Power iteration with two-sided bounds for the quantum dimer model on an open ladder of four rungs

The bonds ⟨ij⟩ are 1–2, 1–3, 2–4, 3–4, 3–5, 4–6, 5–6, 5–7, 6–8, 7–8. The states are the coverings of all sites by disjoint bonds. Each way of re-pairing two dimers has amplitude −t, and adds v to the energy of the covering that allows it. Enclose the lowest eigenvalue E₀ for
  (a) t = 2; v = −1
  (b) t = 1; v = −2

Bounds are rounded outwards (lower ones down, upper ones up). Percentages come from the rounded numbers as printed.

(a) No off-diagonal element is positive, so by Perron–Frobenius some ground state is nonnegative and has every symmetry. Up to the site permutations (1 2)(3 4)(5 6)(7 8) and (1 7)(2 8)(3 5)(4 6), the amplitudes (with their weights) are ψ₁ on [1–2 3–4 5–6 7–8] (1), ψ₂ on [1–2 3–4 5–7 6–8] (2), ψ₃ on [1–2 3–5 4–6 7–8] (1), ψ₄ on [1–3 2–4 5–7 6–8] (1). The weight w counts the configurations that share an amplitude. H is symmetric for the squared norm Σ wψ², and ⟨H⟩ = Σ wψ(Hψ)/Σ wψ². On the amplitudes, H acts as
  (Hψ)₁ = −3ψ₁ − 4ψ₂ − 2ψ₃
  (Hψ)₂ = −2ψ₁ − 2ψ₂ − 2ψ₄
  (Hψ)₃ = −2ψ₁ − ψ₃
  (Hψ)₄ = −4ψ₂ − 2ψ₄

For any positive ψ, E₀ lies between the least and the greatest ratio Hψ/ψ (Collatz–Wielandt), taken entry by entry. A well-chosen constant minus H amplifies the ground state. Apply 1 − H repeatedly, removing common factors. Each row gives valid bounds, rounded outwards, with the first entry that sets each, and the best are kept:
ψ | Hψ | least ratio | greatest ratio
(1, 1, 1, 1) | (−9, −6, −3, −6) | −9.0000 (ψ₁) | −3.0000 (ψ₃)
(10, 7, 4, 7) | (−66, −48, −24, −42) | −6.8572 (ψ₂) | −6.0000 (ψ₃)
(76, 55, 28, 49) | (−504, −360, −180, −318) | −6.6316 (ψ₁) | −6.4285 (ψ₃)
(580, 415, 208, 367) | (−3816, −2724, −1368, −2394) | −6.5794 (ψ₁) | −6.5231 (ψ₄)
The last ψ has ⟨H⟩ = −5637342/858803 ≤ −6.5641.

Hence −6.5794 ≤ E₀ ≤ −6.5641, a gap of 0.43% of the trial energy's depth below the best unsymmetrized configuration (at −3). Numerically (uncertified) E₀ ≈ −6.5643, so the lower bound has 99% of the slack.

(b) Now
  (Hψ)₁ = −6ψ₁ − 2ψ₂ − ψ₃
  (Hψ)₂ = −ψ₁ − 4ψ₂ − ψ₄
  (Hψ)₃ = −ψ₁ − 2ψ₃
  (Hψ)₄ = −2ψ₂ − 4ψ₄

Apply −2 − H repeatedly:
ψ | Hψ | least ratio | greatest ratio
(1, 1, 1, 1) | (−9, −6, −3, −6) | −9.0000 (ψ₁) | −3.0000 (ψ₃)
(7, 4, 1, 4) | (−51, −27, −9, −24) | −9.0000 (ψ₃) | −6.0000 (ψ₄)
(37, 19, 7, 16) | (−267, −129, −51, −102) | −7.2858 (ψ₃) | −6.3750 (ψ₄)
(193, 91, 37, 70) | (−1377, −627, −267, −462) | −7.2163 (ψ₃) | −6.6000 (ψ₄)
(991, 445, 193, 322) | (−7029, −3093, −1377, −2178) | −7.1348 (ψ₃) | −6.7639 (ψ₄)
The last ψ has ⟨H⟩ = −10685586/1519064 ≤ −7.0343.

Hence −7.1348 ≤ E₀ ≤ −7.0343, a gap of 9.7% of the trial energy's depth below the best unsymmetrized configuration (at −6). Numerically E₀ ≈ −7.0386, so the lower bound has 96% of the slack.